Heisenberg network of six spins with a uniform cavity mode

With Pauli matrices X, Y, Z, and no cut-off on the quanta, whose energy is the unit,
H = h + a†a + gV(a + a†), g = 0.2,
h = X₁ + X₂ + X₃ + X₄ + X₅ + X₆ + 0.25(X₁X₂ + Y₁Y₂ + Z₁Z₂ + X₁X₅ + Y₁Y₅ + Z₁Z₅ + X₂X₃ + Y₂Y₃ + Z₂Z₃ + X₂X₄ + Y₂Y₄ + Z₂Z₄ + X₂X₆ + Y₂Y₆ + Z₂Z₆ + X₃X₄ + Y₃Y₄ + Z₃Z₄ + X₃X₅ + Y₃Y₅ + Z₃Z₅ + X₃X₆ + Y₃Y₆ + Z₃Z₆ + X₄X₅ + Y₄Y₅ + Z₄Z₅ + X₄X₆ + Y₄Y₆ + Z₄Z₆),
V = Z₁ + Z₂ + Z₃ + Z₄ + Z₅ + Z₆.
Enclose the lowest energy E.

Bounds are rounded outwards (lower ones down, upper ones up). Gaps come from the printed numbers.

h has the lowest level −4.33757. With |A|² = A†A, dropping |a + gV|² leaves h − 0.04V² ≥ −4.508, where
V² = 6 + 2(Z₁Z₂ + Z₁Z₃ + Z₁Z₄ + Z₁Z₅ + Z₁Z₆ + Z₂Z₃ + Z₂Z₄ + Z₂Z₅ + Z₂Z₆ + Z₃Z₄ + Z₃Z₅ + Z₃Z₆ + Z₄Z₅ + Z₄Z₆ + Z₅Z₆).
The bound ignores the commutators
C = [h, V] = −2i(Y₁ + Y₂ + Y₃ + Y₄ + Y₅ + Y₆),
D = [V, C] = −4(X₁ + X₂ + X₃ + X₄ + X₅ + X₆),
C†C = 24 + 8(Y₁Y₂ + Y₁Y₃ + Y₁Y₄ + Y₁Y₅ + Y₁Y₆ + Y₂Y₃ + Y₂Y₄ + Y₂Y₅ + Y₂Y₆ + Y₃Y₄ + Y₃Y₅ + Y₃Y₆ + Y₄Y₅ + Y₄Y₆ + Y₅Y₆).

Eigenstates have ⟨[H, Va]⟩ = ⟨(C − V)a − gV²⟩ = 0. Adding cg times this and its adjoint turns the square into |a + g(1 − c)V − gcC|², and leaves h − g²[(1 + c²)V² − c(1 − c)D + c²C†C]. Its lowest level, a lower bound on E for any c, is at least −4.444 at c = 0.15, −4.436 at 0.2, −4.435 at 0.25, −4.442 at 0.3 and −4.476 at 0.4 (near the best of eleven values tried, 30 ms in all). For c = 0.25 the operator is
h − 0.0425V² + 0.0075D − 0.0025C†C = −0.315 + 0.97(X₁ + X₂ + X₃ + X₄ + X₅ + X₆) + 0.25(X₁X₂ + X₁X₅ + X₂X₃ + X₂X₄ + X₂X₆ + X₃X₄ + X₃X₅ + X₃X₆ + X₄X₅ + X₄X₆) + 0.23(Y₁Y₂ + Y₁Y₅ + Y₂Y₃ + Y₂Y₄ + Y₂Y₆ + Y₃Y₄ + Y₃Y₅ + Y₃Y₆ + Y₄Y₅ + Y₄Y₆) + 0.165(Z₁Z₂ + Z₁Z₅ + Z₂Z₃ + Z₂Z₄ + Z₂Z₆ + Z₃Z₄ + Z₃Z₅ + Z₃Z₆ + Z₄Z₅ + Z₄Z₆) − 0.02(Y₁Y₃ + Y₁Y₄ + Y₁Y₆ + Y₂Y₅ + Y₅Y₆) − 0.085(Z₁Z₃ + Z₁Z₄ + Z₁Z₆ + Z₂Z₅ + Z₅Z₆).

The adiabatic bound works with the coordinate q = (a + a†)/2 instead. The zero-point energy of an oscillator of frequency κ gives a†a ≥ (1 − κ²)q² − (1 − κ)/2, and what is left can be minimized at each q. The lowest level of h + 0.4qV is concave in q, so it lies above its chords, and its slope is at most 2.4 in size. At q = 0, ±0.2, …, ±1.4 it is at least −4.338, −4.351, −4.389, −4.452, −4.538, −4.646, −4.775, −4.923. With κ = 0.65 the worst piece is −4.338 − 0.065q + 0.5775q² − 0.175, at q ≈ 0.056, so E ≥ −4.515. A finer and wider grid gives −4.428 at κ = 0.82, and a coherent state at q = 0 gives E ≤ −4.337.

Ritz gives −4.3910 with 1 quantum, −4.39550 with 2 and −4.3959317 with 4. From below, E ≥ x if every 64×64 pivot Fₙ = h + n − x − (n + 1)g²VFₙ₊₁⁻¹V is positive, where a completed square shows Fₙ ≥ n/2 for large n. With that and Ritz at 17 quanta, E is in [−4.3959338, −4.3959337] (0.1 s). Relative to the shift from h's level (≈ 0.0584) the gaps are 192% (square), 67% (commutator) and 55% (adiabatic).

uncertified means | h | V² | D | C†C
lowest level at c = 0 | −4.33 | 4.54 | 15.95 | 14.01
at c = 0.25 | −4.33 | 4.47 | 15.97 | 14.27
Ritz state, with ⟨a†a⟩ ≈ 0.025 | −4.29 | 4.32 | 15.82 | 15.78

As g varies, with the lower bounds on the left:
g | square | commutator (c) | adiabatic (κ) | E | coherent state
0.05 | −4.348 | −4.344 (0.2) | −4.343 (0.99) | [−4.341, −4.340] | −4.337
0.1 | −4.379 | −4.361 (0.2) | −4.359 (0.96) | [−4.352, −4.351] | −4.337
0.15 | −4.431 | −4.391 (0.25) | −4.388 (0.9) | [−4.370, −4.369] | −4.337
0.2 | −4.508 | −4.435 (0.25) | −4.428 (0.82) | [−4.396, −4.395] | −4.337
0.3 | −4.757 | −4.586 (0.25) | −4.566 (0.55) | [−4.490, −4.489] | −4.337
0.4 | −5.347 | −5.123 (0.15) | −5.309 (0.05) | [−4.891, −4.890] | −4.820